OH⁸⁺ at a bond length of 5, lowest δ state: a short moment bootstrap, with its complete proof

An electron moves around two fixed nuclei on the z axis: A, of charge 8, at z = −2.5, and B, of charge 1, at z = 2.5. Its distances are a from A and b from B. E is the lowest level with angular momentum 2 about the z axis. In atomic units, without the constant Coulomb energy between A and B,
  H = −∇²/2 + V, with V = −8/a − 1/b.
A large variational calculation gives E ≈ −3.75139 (computed), and the continuum for this symmetry starts at 0. The task is to bound E from both sides without a basis set, by a proof that can be checked by hand.

Use the prolate spheroidal coordinates λ = (a + b)/5 and μ = (a − b)/5, and let p = λ² − μ², so that λ ≥ 1, −1 ≤ μ ≤ 1 and V = 14μ/(5p) − 18λ/(5p). The lowest state is unique and has no nodes beyond those that its symmetry forces, so it is χ times a function of λ and μ, where χ = (x + iy)². As ∇²χ = 0, ∇²(χf) = χΔf, where Δf = ∇²f + 2∇χ·∇f/χ. Then
  |∇λ|² = 4(λ² − 1)/(25p), |∇μ|² = 4(1 − μ²)/(25p), ∇λ·∇μ = 0, Δλ = 24λ/(25p), Δμ = −24μ/(25p).

Let ψ be the lowest state, ⟨X⟩ the mean of X with weight |ψ|², and g = ∇ ln(ψ/χ). For any function f, ⟨f(H − E)⟩ = 0, which after integrating by parts reads
  ⟨f|g|²/2 + f(V − E) − Δf/4⟩ = 0.
For any vector field Y, integrating by parts gives
  ⟨Y·g + div Y/2⟩ = 0,
where div includes the weight |χ|², so that div(h∇v) = ∇h·∇v + hΔv. Here Y and ∇f must stay bounded near the charges, have no jumps, and grow at most like a power, so that no boundary term is left. The bootstrap keeps a few of these identities, forgets that they come from a wave function, and allows any probability distribution of the configuration and of g that satisfies them. The bound is the lowest energy of any allowed distribution. An identity that this distribution already satisfies can't improve it alone. One that it violates may not either, if other distributions tie with it. To prove a bound, add the identities with multipliers, so that f and Y become sums. Completing the square in g gives
  ⟨f(V − E) − Δf/4 + div Y/2 − |Y|²/(2f)⟩ ≤ 0, provided that f ≥ 0.
So if the function in these brackets is nowhere negative with E₀ in place of E, then (E − E₀)⟨f⟩ ≥ 0, and E ≥ E₀. “Proved” means that this was verified rigorously for all configurations by Bernstein subdivision. Proved bounds are rounded outwards, the window comes from the printed bounds, and its percentage is rounded up. Limits are for ε → 0⁺, and a vanishing probability can still add to a mean that is large there. The distributions are rounded, so they meet even the kept identities only to within about 3% of their terms.

Each round scans a list of 18 simple identities for single additions, taking each f with its matching Y. It also looks for groups, by adding all the identities up to some degree and, if they gain, dropping the least useful in turn. It sets aside additions that gain too little, are numerically doubtful, or would bring more than 6 new identities or 12 in all. Of the rest it keeps the one with the largest estimate of ln(old gap/new gap)/(n + 1), even if another has a better bound. Here n is the number of identities added, and the gap is to the computed E. Any other additions shown are picked afterwards, and only if their bounds are worse and don't nearly tie. The tests on the distributions also come afterwards, and play no part in the choice.

Start with (1) and (2):
  (1) f = 1: ⟨|g|²⟩/2 + 14⟨μ/p⟩/5 − 18⟨λ/p⟩/5 − E = 0.
  (2) Y = ∇λ: ⟨∇λ·g⟩ + 12⟨λ/p⟩/25 = 0.
With f = 1 and Y = 13.4∇λ, E ≥ −14.4 is proved.
The allowed distribution with the lowest energy is about this one (computed), which no wave function has:
  probability 1 at λ = 1/ε + 1, μ = 0 (far away, in the midplane), with g = −13.4∇λ
  probability 8.9ε at λ = 1, μ = ε − 1 (at A), with g = −13.4∇λ

Round 1. Some of the candidate identities, tested on this distribution with E = −14.4:
  (3) Y = μ∇λ: ⟨μ∇λ·g⟩ + 12⟨λμ/p⟩/25 = 0.
    Here the left side is 0 − 2.14 ≈ −2.14.
  (4) f = λ: ⟨λ|g|²⟩/2 − 6⟨λ/p⟩/25 − 18⟨λ²/p⟩/5 + 14⟨λμ/p⟩/5 − E⟨λ⟩ = 0.
    Here the left side tends to +∞.
  (5) Y = λ∇λ: ⟨λ∇λ·g⟩ + 14⟨λ²/p⟩/25 − 2⟨1/p⟩/25 = 0.
    Here the left side tends to −∞.
  (6) Y = μ∇μ: ⟨μ∇μ·g⟩ + 2⟨1/p⟩/25 − 14⟨μ²/p⟩/25 = 0.
    Here the left side is 0 + 0.36 − 2.49 ≈ −2.13.
  (7) Y = ∇μ: ⟨∇μ·g⟩ − 12⟨μ/p⟩/25 = 0.
    Here the left side is 0 + 2.14 ≈ 2.14.
  (8) f = μ: ⟨μ|g|²⟩/2 + 6⟨μ/p⟩/25 − 18⟨λμ/p⟩/5 + 14⟨μ²/p⟩/5 − E⟨μ⟩ = 0.
    Here the left side is 0 − 1.1 + 16.0 + 12.5 + 0 ≈ 27.4.
Adding identities to those kept so far would give (computed):
  (3): no gain (meaning under about 1% of what is left to gain)
  (4) and (5): E ≥ −12.92
  (6): E ≥ −4.00
  (6) and (7): E ≥ −3.78
  (3) and (8): E ≥ −13.71
  (7): E ≥ −4.50
Keep (6) and (7). With f = 1 and Y = 6.74∇λ + (5.9 − 0.85μ)∇μ, E ≥ −3.778 is proved.
The allowed distribution with the lowest energy is about this one (computed), which no wave function has:
  probability 0.98 at λ = 1.247, μ = −0.81 (1.1 from A), with g = −6.74∇λ − 6.59∇μ
  probability 0.02 at λ = 1.25, μ = 1 (on the axis, 0.63 from B), with g = −6.74∇λ − 5.05∇μ

Round 2. Some of the candidate identities, tested on this distribution with E = −3.778:
  (9) Y = μ²∇μ: ⟨μ²∇μ·g⟩ + 4⟨μ/p⟩/25 − 16⟨μ³/p⟩/25 = 0.
    Here the left side is −0.259 − 0.136 + 0.348 ≈ −0.047.
  (10) Y = λ∇μ: ⟨λ∇μ·g⟩ − 12⟨λμ/p⟩/25 = 0.
    Here the left side is −0.493 + 0.507 ≈ 0.014.
  (4) as above.
    Here the left side is 4.46 − 0.34 − 6.30 − 2.96 + 4.71 ≈ −0.43.
  (5) as above.
    Here the left side is −0.841 + 0.980 − 0.090 ≈ 0.049.
  (11) Y = λμ∇μ: ⟨λμ∇μ·g⟩ + 2⟨λ/p⟩/25 − 14⟨λμ²/p⟩/25 = 0.
    Here the left side is 0.399 + 0.112 − 0.524 ≈ −0.013.
Adding identities to those kept so far would give (computed):
  (9): E ≥ −3.7573
  (10): no gain
  (4) and (5): no gain
  (11): no gain
Keep (9). The optimum is near f = 1 and Y = 6.71∇λ + (6.22 − 0.805μ − 0.386μ²)∇μ.
The search goes on, and adds identities in two more rounds. A short proof is then sought for each round in turn, from the last back, and this is the latest round that gives one. The best bound proved along the way, by Bernstein subdivision, is E ≥ −3.75333, with f = 1 + 0.019λ − 0.4584μ + 0.003λ² and Y = (6.532 + 0.32λ − 3.1μ − 0.02λ²)∇λ + (6.0504 + 0.2λ − 3.52μ − 0.18μ²)∇μ.

No short proof is found for E₀ = −3.758, so settle for E₀ = −3.76. Try larger and larger scales for the multipliers, rounding them to whole numbers one at a time and optimizing the rest again. The shortest proof found has f = 28 and Y = 188∇λ + (174 − 23μ − 11μ²)∇μ. Then
  Δf = 0
  div Y = −4(23 − 1128λ + 1066μ − 161μ² − 88μ³)/(25p)
  |Y|² = 141376(λ² − 1)/(25p) + 4(1 − μ²)(174 − 23μ − 11μ²)²/(25p)
  U = f(V − E₀) − Δf/4 + div Y/2 = −0.08(23 + 132λ + 86μ − 1316p − 161μ² − 88μ³)/p
No term of f is negative, so it remains to show that 2fU ≥ |Y|². Multiply by D = 25(λ² − μ²), which is positive:
  2DU = −92 − 528λ − 344μ + 5264λ² − 4620μ² + 352μ³
  D|Y|² = −20272 − 32016μ + 141376λ² − 134300μ² + 34040μ³ + 13680μ⁴ − 2024μ⁵ − 484μ⁶
  N = D(2fU − |Y|²) = 17696 − 14784λ + 22384μ + 6016λ² + 4940μ² − 24184μ³ − 13680μ⁴ + 2024μ⁵ + 484μ⁶
N/(Df²) is lowest near λ = 1.3, μ = −0.73, so try simple squares, including some that are small there, along with factors that can't be negative in any configuration, and choose among them by linear programming:
  N = 850(1 − μ²)(3 + 4μ)² + 370(5 − 4λ)² + 162(1 − μ)(1 − μ²)(2 + 3μ)² + 42(1 − μ²)²(2 + 3μ)² + 16(7 + 6λ)(λ − 1) + (1 + μ)²(61 + 51μ²) + 31(1 + μ)²(1 − μ²)² + μ² + 2μ⁴ + 75μ⁶
In the final forms, every term is a product of squares and of factors that are nonnegative in the allowed ranges, so N ≥ 0 everywhere, and E ≥ −3.76.

For an upper bound, try ψ = χP exp(−S), with S = αλ and P a polynomial. With the parameters optimized (computed), a constant polynomial gives −1.95064. Add up to three more terms, one at a time, for as long as each closes at least 5% of the gap to the computed E and leaves the working short.
For the first of them, 10 candidates are tried. The best, and a few of those that do clearly worse, would give:
  λ³: −1.95086
  μ: −2.57143
  μ²: −2.03378
Keep μ.
The other nine are tried for the next term, and are listed in the same way:
  λμ: −2.57143
  μ²: −3.07374
  λ²μ²: −3.02839
  λ: −2.57143
  λμ²: −3.06175
Keep μ².
The other eight are tried for the next term, and are listed in the same way:
  μ³: −3.42248
  λμ²: −3.07374
  λμ: −3.07374
  λ³: −3.07374
Keep μ³.

Take S = 6λ and P = 1 + μ − 24μ² + 33μ³. By the variational principle E ≤ ⟨WP² + |∇P|²/2⟩/⟨P²⟩, where ⟨X⟩ is now the mean of X with weight |χ|² exp(−2S). Here
  W = V + ΔS/2 − |∇S|²/2 = 2(36 − 9λ + 35μ − 36λ²)/(25p)
  P² = 1 + 2μ − 47μ² + 18μ³ + 642μ⁴ − 1584μ⁵ + 1089μ⁶
  |∇P|²/2 = 2(1 − 96μ + 2501μ² − 9408μ³ + 7299μ⁴ + 9504μ⁵ − 9801μ⁶)/(25p)
The volume element times |χ|² is proportional to (1 − μ²)²(λ² − 1)²(λ² − μ²), with μ from −1 to 1 and λ from 1 to ∞. Every integrand is then a polynomial times exp(−kλ), and the integrals Aₙ of λⁿ exp(−kλ) obey Aₙ = A₀ + nAₙ₋₁/k.
With the exact means, ⟨P²⟩ ≈ 36.64689 and ⟨WP² + |∇P|²/2⟩ ≈ −124.7301, which proves E ≤ −3.40356.

Together, −3.76 ≤ E ≤ −3.40356, a window of 0.35644. The continuum for this symmetry starts at 0, so the state is bound, and the window is at most 11% of its binding energy.